Density-matrix bounds for HSCO as it twists about C–S, (5e, 4o)

The model geometry is planar Cs, with these bond lengths in Å: C–O 1.17; C–S 1.78; S–H 1.35. Angles: O–C–S 129°, H–S–C 94°. Dihedral: O–C–S–H 180°. From there the two halves turn rigidly about C–S, until the dihedral O–C–S–H is θ = 0°, 30°, 60°, 90°, 120°, 150° and 180°. At each point H is the Coulomb Hamiltonian of 5 electrons in the 4 natural orbitals of a doublet CASSCF/cc-pVDZ solution, with 13 inner orbitals kept full. This finite model is defined by its integrals in double precision, and its lower bounds say nothing about the continuum.

Orbitals at 180° (main atomic weights):
1: in-plane π(C–O); O 2p 68%, C 2p 21%
2: π(C–O); O 2p 69%, C 2p 29%
3: in-plane π*(C–O); C 2p 43%, O 2p 24%, C 2s 19%
4: π*(C–O); C 2p 63%, O 2p 29%

E(θ) is H's lowest doublet eigenvalue, in millihartree (mEh) from −510.800 hartree. The correlation energy will mean its depth below Φ, the high-spin determinant of these orbitals with most weight in that state. How do the lower bounds hold up along this path, and what do they prove about its shape?

Energy bounds are rounded outwards (lower ones down, upper ones up). The gaps and percentages that follow come from the printed numbers, and are rounded up where marked ≤.

⟨H⟩ is linear in the one- and two-electron density matrices (the moments), so its minimum under conditions that every state obeys is a lower bound, here certified in interval arithmetic. The minimizing moments are called the optimum. With annihilators a, occupations n = a†a and their total N, ⟨B†B⟩ ≥ 0 for any linear combination B of monomials aa (D), a†a† (Q) or a†a (G). For aaa (T1) or a†aa (T2), the three-electron terms cancel in ⟨B†B + BB†⟩ ≥ 0. With S_z = S = 1/2, the sum rules are ⟨X(N↑ − 3)⟩ = ⟨X(N↓ − 2)⟩ = ⟨XS₊⟩ = 0 for X = 1 or a†a.

Full CI gives the trial state Ψ, which is numerically exact, so the gaps below are the lower bounds' own slack.
θ | natural occupations | weight of Φ | correlation energy | E ≤
0° | 1.98 1.94 1.02 0.07 | 0.96 | 46.6 | −44.683
30° | 1.98 1.93 1.02 0.07 | 0.96 | 47.2 | −42.024
60° | 1.98 1.93 1.02 0.07 | 0.95 | 48.5 | −36.585
90° | 1.98 1.93 1.02 0.07 | 0.95 | 49.1 | −34.241
120° | 1.98 1.93 1.02 0.07 | 0.95 | 48.4 | −37.923
150° | 1.98 1.93 1.02 0.07 | 0.96 | 47.2 | −43.802
180° | 1.98 1.94 1.02 0.07 | 0.96 | 46.6 | −46.495

Lower bounds, with each gap as a share of the correlation energy:
θ | DQ | DQG | DQG+T1 | DQG+T1+T2
0° | −97.9 (114%) | −45.354 (1.4%) | −44.684 (≤ 0.0022%) | −44.684 (≤ 0.0022%)
30° | −95.7 (114%) | −42.710 (1.5%) | −42.025 (≤ 0.0022%) | −42.025 (≤ 0.0022%)
60° | −91.0 (112%) | −37.297 (1.5%) | −36.586 (≤ 0.0021%) | −36.586 (≤ 0.0021%)
90° | −88.7 (111%) | −34.961 (1.5%) | −34.242 (≤ 0.0021%) | −34.242 (≤ 0.0021%)
120° | −92.2 (112%) | −38.638 (1.5%) | −37.924 (≤ 0.0021%) | −37.924 (≤ 0.0021%)
150° | −97.5 (114%) | −44.497 (1.5%) | −43.803 (≤ 0.0022%) | −43.803 (≤ 0.0022%)
180° | −99.8 (114%) | −47.177 (1.5%) | −46.496 (≤ 0.0022%) | −46.496 (≤ 0.0022%)
mean seconds | 0.03 | 0.06 | 0.08 | 0.2

Next is the DQG optimum, uncertified. An eigenvalue is the least value of a condition's mean square over B with coefficients of norm 1 (– if above −10⁻⁵).
θ | DQG gap | largest difference from Ψ's occupations | T1 eigenvalue | T2 eigenvalue | gap closed by T1
0° | 0.671 | 0.0018 | −0.0013 | −0.0014 | 99.9%
30° | 0.686 | 0.0019 | −0.0013 | −0.0014 | 99.9%
60° | 0.712 | 0.0020 | −0.0014 | −0.0015 | 99.9%
90° | 0.720 | 0.0020 | −0.0014 | −0.0016 | 99.9%
120° | 0.715 | 0.0020 | −0.0014 | −0.0015 | 99.9%
150° | 0.695 | 0.0019 | −0.0013 | −0.0014 | 99.9%
180° | 0.682 | 0.0019 | −0.0013 | −0.0014 | 99.9%

At 90°, where the DQG gap is largest in mEh, Ψ has the leading weights |2210⟩ 0.953, |2012⟩ 0.025, |1121⟩ 0.017 (digits are occupations of that point's natural orbitals, in order). The DQG optimum violates T1, for example on orbitals 1, 2 [π(C–O)] and 3, 4 [π*(C–O)]. Take B₁ = a₂↓a₂↑a₁↓, B₂ = a₄↑a₃↓a₂↓ and B₃ = a₄↓a₃↓a₂↑ (braces are anticommutators).
rounded mean of | Ψ | DQG
{B₁†, B₁} = n₁↓n₂↑n₂↓ + (1−n₁↓)(1−n₂↑)(1−n₂↓) = 1 − n₁↓ − n₂↑ − n₂↓ + n₁↓n₂↑ + n₁↓n₂↓ + n₂↑n₂↓ | 0.9543 | 0.9529
{B₂†, B₂} = n₂↓n₃↓n₄↑ + (1−n₂↓)(1−n₃↓)(1−n₄↑) | 0.0107 | 0.0114
{B₃†, B₃} = n₂↑n₃↓n₄↓ + (1−n₂↑)(1−n₃↓)(1−n₄↓) | 0.0060 | 0.0061
{B₁†, B₂} = [n₂↓ + (1−n₂↓)]a†₁↓a†₂↑a₄↑a₃↓ = a†₁↓a†₂↑a₄↑a₃↓ | 0.1001 | 0.1055
{B₁†, B₃} = −[n₂↑ + (1−n₂↑)]a†₁↓a†₂↓a₄↓a₃↓ = −a†₁↓a†₂↓a₄↓a₃↓ | −0.0706 | −0.0761
{B₂†, B₃} = [n₃↓ + (1−n₃↓)]a†₂↓a†₄↑a₄↓a₂↑ = a†₂↓a†₄↑a₄↓a₂↑ | −0.0071 | −0.0075
For B = B₁ − 5B₂ + 4B₃, the last column gives ⟨B†B + BB†⟩ = 0.9529 + 25×0.0114 + 16×0.0061 − 10×0.1055 − 8×0.0761 + 40×0.0075 = −0.0283, against 0.0360 in Ψ. Alone, this 3×3 block gives E ≥ −34.639, closing 45% of the gap.

At 180°, Ψ has the leading weights |2210⟩ 0.958, |2012⟩ 0.021, |1121⟩ 0.018. The DQG optimum violates T1, for example on orbitals 1 [in-plane π(C–O)], 2 [π(C–O)], 3 [in-plane π*(C–O)] and 4 [π*(C–O)]. Take B₁ = a₂↓a₂↑a₁↓, B₂ = a₄↓a₂↑a₁↓ and B₃ = a₄↓a₃↓a₂↑.
rounded mean of | Ψ | DQG
{B₁†, B₁} = n₁↓n₂↑n₂↓ + (1−n₁↓)(1−n₂↑)(1−n₂↓) = 1 − n₁↓ − n₂↑ − n₂↓ + n₁↓n₂↑ + n₁↓n₂↓ + n₂↑n₂↓ | 0.9589 | 0.9575
{B₂†, B₂} = n₁↓n₂↑n₄↓ + (1−n₁↓)(1−n₂↑)(1−n₄↓) | 0.0110 | 0.0117
{B₃†, B₃} = n₂↑n₃↓n₄↓ + (1−n₂↑)(1−n₃↓)(1−n₄↓) | 0.0064 | 0.0065
{B₁†, B₂} = [n₁↓n₂↑ − (1−n₁↓)(1−n₂↑)]a†₂↓a₄↓ = −(1 − n₁↓ − n₂↑)a†₂↓a₄↓ | 0.0073 | 0.0073
{B₁†, B₃} = −[n₂↑ + (1−n₂↑)]a†₁↓a†₂↓a₄↓a₃↓ = −a†₁↓a†₂↓a₄↓a₃↓ | 0.0748 | 0.0797
{B₂†, B₃} = −[n₂↑n₄↓ − (1−n₂↑)(1−n₄↓)]a†₁↓a₃↓ = (1 − n₂↑ − n₄↓)a†₁↓a₃↓ | 0.0030 | 0.0032
For B = B₁ + 2B₂ − 11B₃, the last column gives ⟨B†B + BB†⟩ = 0.9575 + 4×0.0117 + 121×0.0065 + 4×0.0073 − 22×0.0797 − 44×0.0032 = −0.0742, against 0.0289 in Ψ. Alone, this 3×3 block gives E ≥ −47.123, closing 7.9% of the gap.

One point's lower bound and another's upper bound enclose E(90°) − E(180°), which the trial energies put at 12.254.
conditions | at least | at most | width over that
DQG | −34.961 − (−46.495) = 11.534 | −34.241 − (−47.177) = 12.936 | 11%
DQG+T1 | −34.242 − (−46.495) = 12.253 | −34.241 − (−46.496) = 12.255 | 0.016%
DQG+T1+T2 | −34.242 − (−46.495) = 12.253 | −34.241 − (−46.496) = 12.255 | 0.016%
DQG proves that 180° is the lowest of these points in this orbital space, whereas DQ cannot rule out 0°, 30°, 60°, 90°, 120° or 150°.